Three electrons in a quartic double well, in one dimension

Three electrons (ħ = m = 1) move in the continuum on the whole line, in the potential v(x) = 0.1x⁴ − 0.4x² + 0.05x. They have the softened Coulomb repulsion w(r) = 0.5/√(r² + 0.25). E is the lowest doublet, and E′ the lowest quartet.

Bounds, including those on v, orbital energies and Onsager's cost, are rounded outwards (lower ones down, upper ones up). Gaps and the percentage recovered come from the printed numbers.

Cutting the line at ±5 with Neumann conditions can only lower E, and v ≥ 52.250 outside. With one, two or three electrons out there, their repulsion dropped and the rest bounded as below, the energy is at least 0.381 + 52.250 = 52.631, −0.031 + 2 × 52.250 = 104.469 or 3 × 52.250 = 156.750. So a lower bound for |x| < 5 holds on the whole line, up to 52.631.

Inside the cuts, orbitals 1 to 5 have energies of at least −0.031, 0.380, 1.256, 2.260, 3.417. Dropping w gives E ≥ −2 × 0.031 + 0.380 = 0.318.

Onsager: w is positive definite, so the three electrons with countercharges 0.9, 0.8 and 0.9 at −1.5, −0.25 and 1.25 have energy ≥ 0, self-terms included. In place of their repulsion, v gains 0.9w(|x + 1.5|) + 0.8w(|x + 0.25|) + 0.9w(|x − 1.25|), at a cost of ½(3 + 0.9² + 0.8² + 0.9²)w(0) + 0.72w(1.25) + 0.72w(1.5) + 0.81w(2.75) ≤ 3.270. The new levels inside the cuts give E ≥ 2 × 1.208 + 1.526 − 3.270 = 0.672, recovering 31% of w's effect (about 1.13).

A preliminary trial state gives E ≤ 1.45. Bazley's inequality w ≥ P[P(w + c)⁻¹P]⁻¹P − c holds for any projection P and shift c > 0. If P keeps the orbital products with energy under the cutoff 1.45 + 3c, all others stay at or above 1.45, and a finite matrix gives the bound. Projected singly, the pairs in the orbitals (1,1,2), even or odd under exchange, would trade means for harmonic means:
pair | number | ⟨w⟩ | 1/⟨1/(w + 0.2)⟩ − 0.2
(1,1) even | 1 | 0.500 | 0.408
(1,2) odd | 1.5 | 0.423 − 0.169 ≈ 0.254 | 0.232
(1,2) even | 0.5 | 0.423 + 0.169 ≈ 0.592 | 0.505
First order is about 0.318 + 0.500 + 1.5 × 0.254 + 0.5 × 0.592 ≈ 1.495. The cutoff 2.05 keeps six doublets and gives 1.395. The best trial state's main configurations in the first eight orbitals have these uncertified weights.
orbitals | energy | in that matrix's lowest state | in the best trial state
(1,1,2) | −2 × 0.031 + 0.380 = 0.318 | 0.9830 | 0.9719
(1,2,3) | −0.031 + 0.380 + 1.256 = 1.605 | 0.0153 | 0.0186
(1,1,4) | −2 × 0.031 + 2.260 = 2.198 | left out | 0.0039
(1,1,3) | −2 × 0.031 + 1.256 = 1.194 | 0.0017 | 0.0018
(2,3,3) | 0.380 + 2 × 1.256 = 2.892 | left out | 0.0017
(1,2,5) | −0.031 + 0.380 + 3.417 = 3.766 | left out | 0.0005
(1,3,4) | −0.031 + 1.256 + 2.260 = 3.485 | left out | 0.0005
all others | – | under 0.0005 | 0.0011

Rayleigh–Ritz with walls at ±5 gives upper bounds, and gaps are relative to w's effect, 1.13.
c | cutoff | Neumann states | lower | upper | gap | time
0.2 | 2.05 | 6 | 1.395 | 1.468 | 6.5% | 30 ms
0.7 | 3.55 | 15 | 1.435 | 1.454 | 1.7% | 30 ms
1.5 | 5.95 | 37 | 1.4452 | 1.4495 | 0.38% | 30 ms
3 | 10.45 | 104 | 1.4477 | 1.4488 | 0.097% | 40 ms
5 | 16.45 | 256 | 1.44831 | 1.44856 | 0.022% | 60 ms
10 | 31.45 | 945 | 1.448473 | 1.448498 | 0.0022% | 0.44 s
At the fixed cutoff 16.45, c = 0.25 gives 1.44687, c = 2.5 gives 1.44811, c = 5 gives 1.44831 and c = 5.5 gives only the omitted states' 16.45 − 3 × 5.5 = −0.05. Altogether 1.448473 ≤ E ≤ 1.448498.

The same method encloses the other state.
state | bound without w (inside the cuts) | main orbitals and weight | lower | upper | minus E
lowest quartet | 1.605 | (1,2,3), 99% | 2.4538179 | 2.4538249 | [1.0053199, 1.0053519]

Other repulsions give:
w | E | E′ − E
0.05/√(r² + 0.25) | [0.43689, 0.43691] | [1.25557, 1.25561]
0.125/√(r² + 0.25) | [0.61077, 0.61079] | [1.21027, 1.21031]
0.25/√(r² + 0.25) | [0.89567, 0.89571] | [1.13811, 1.13817]
0.75/√(r² + 0.25) | [1.98045, 1.98059] | [0.88621, 0.88638]